14 s and d bosons between the U(5), O(6) and SU(3) limits: the lowest L = 0 level

In the interacting boson model of a nucleus, 14 bosons occupy one s and five d states. With n_d the number of d bosons, d̃_m = (−1)^m d_(−m) and T_k = [d† × d̃] coupled to rank k,
H = 11 n_d − Q·Q, Q = d†s + s†d̃ − 0.2 (√7/2) T₂,
in units of the quadrupole strength. Bound E, the lowest energy with angular momentum L = 0.

After allowing for any numerical error, bounds are rounded outwards (lower ones down, upper ones up), and gaps come from the printed numbers. In the pair matrices, diagonal elements are rounded down, and the others away from zero.

Q = 0.8 Q′ + 0.2 Q″ mixes generators of O(6) and SU(3), so Q·Q = 0.8 Q′·Q′ + 0.2 Q″·Q″ − 0.28 T₂·T₂. In the labels σ of O(6) and τ of O(5), Q′·Q′ = σ(σ + 4) − τ(τ + 3), while Q″·Q″ = C/2 − 3L(L + 1)/8 with the SU(3) Casimir C = λ² + μ² + λμ + 3λ + 3μ, and T₂·T₂ = [4n_d(n_d + 5) − 4τ(τ + 3) + L(L + 1)]/14. So at L = 0, H = f − 0.8 σ(σ + 4) − 0.1 C, with f = 11.4 n_d + 0.08 n_d² + 0.72 τ(τ + 3), and E is at least the sum of the parts' minima. This L allows τ = 0, 3, 6, 9, 12 with n_d = τ, τ + 2, …, and f is least at n_d = 0, τ = 0. With σ ≤ 14 and C ≤ 28·31 (at λ = 28, μ = 0), E ≥ 0 − 201.6 − 86.8 ≥ −288.40. The first two parts both conserve τ, and together are tridiagonal in n_d, since σ(σ + 4) = 14·18 − P†P with P = d̃·d̃ − s². At τ = 0 the diagonal is (−56, −64.88, −60.32, −42.32, −10.88, 34, 92.32, 164.08) and the off-diagonal −0.8·(√1820, √3696, √4860, √4928, √3900, √2160, √476), with no eigenvalue below −141.34. Next, τ = 3 has none below −118.72, τ = 6 none below −74.25 and τ = 9 none below −8.81, nor does the remaining τ. So E ≥ −141.34 − 86.8 ≥ −228.14.

H is also a sum over 91 pairs, once one-body terms are shared among 13 partners. On the pair states (s², d²) of spin 0, (sd, d²) of spin 2 and d² of spin 4, the pair Hamiltonian, rounded so that its lowest eigenvalues can only fall, is [−0.7693, −4.4722; −4.4722, 1.3876], [−1.6208, 0.7484; 0.7484, 1.5576] and 1.4876, with lowest eigenvalues ≥ −4.2913, −1.7883 and 1.4876. So E ≥ 91·(−4.2913) ≥ −390.51. Fixing ⟨L·L⟩ = 0 gives −259.21. That optimum is no state, since its unrounded moments give ⟨|d†s − s†d̃|²⟩ ≈ −203 and ⟨T₃·T₃⟩ ≈ −27.

Squares of one-body operators can't be negative, so they can be subtracted from H first, as can any multiple of L·L, which vanishes in this sector. The best choice, rounded, is O₁†·O₁ + 1.67 T₃·T₃ + 0.346 L·L, with O₁ = −0.19 d†s + 0.29 s†d̃ + 0.07 (√7/2) T₂. The pair matrices become [−0.797, −4.2258; −4.2258, 9.5052], [−2.1016, 0.7353; 0.7353, 0.272] and −2.3126, with lowest eigenvalues ≥ −2.3086, −2.311 and −2.3126. So E ≥ 91·(−2.3126) ≥ −210.45. Unrounded, the bound is −210.20. Reoptimized, it falls to −211.83 without the squares of rank 2 and −218.17 without T₃·T₃, while any other one kind can be left out to these digits.

The lowest L = 0 states of the three symmetry limits, and diagonalization (588 states), give upper bounds. The relaxations' moments are uncertified.
source | bound on E | ⟨n_d⟩ | ⟨n_d²⟩ | ⟨Q·Q⟩
U(5) vibrator | ≤ −69.99 | 0 | 0 | 70.00
O(6) γ-soft rotor | ≤ −186.68 | 6.07 | 40.73 | 253.42
SU(3) rotor | ≤ −148.02 | 8.99 | 84.12 | 246.88
diagonalization | ≤ −203.61 | 5.20 | 30.91 | 260.78
with squares (30 ms) | ≥ −210.20 | 5.17 | 32.72 | 267.02
pairs and L·L (20 ms) | ≥ −259.21 | 4.57 | 63.97 | 309.47
So −210.20 ≤ E ≤ −203.61, with the lower bound from the unrounded squares, which aren't printed. Relative to the quadrupole energy 260.78, the gaps are 33% for the separate Casimirs, 9.4% for the tridiagonal bound, 21% for pairs with ⟨L·L⟩ fixed and 2.5% with squares.

Two lower bounds and the upper bound, for even L up to 8:
L | tridiagonal | with squares | E ≤
0 | −228.14 | −210.20 | −203.61
2 | −222.51 | −208.12 | −199.77
4 | −213.63 | −203.24 | −191.77
6 | −201.53 | −195.48 | −180.16
8 | −186.24 | −184.63 | −165.30
E(2) − E(0) lies between −4.51 and 10.43, so these bounds don't order the two.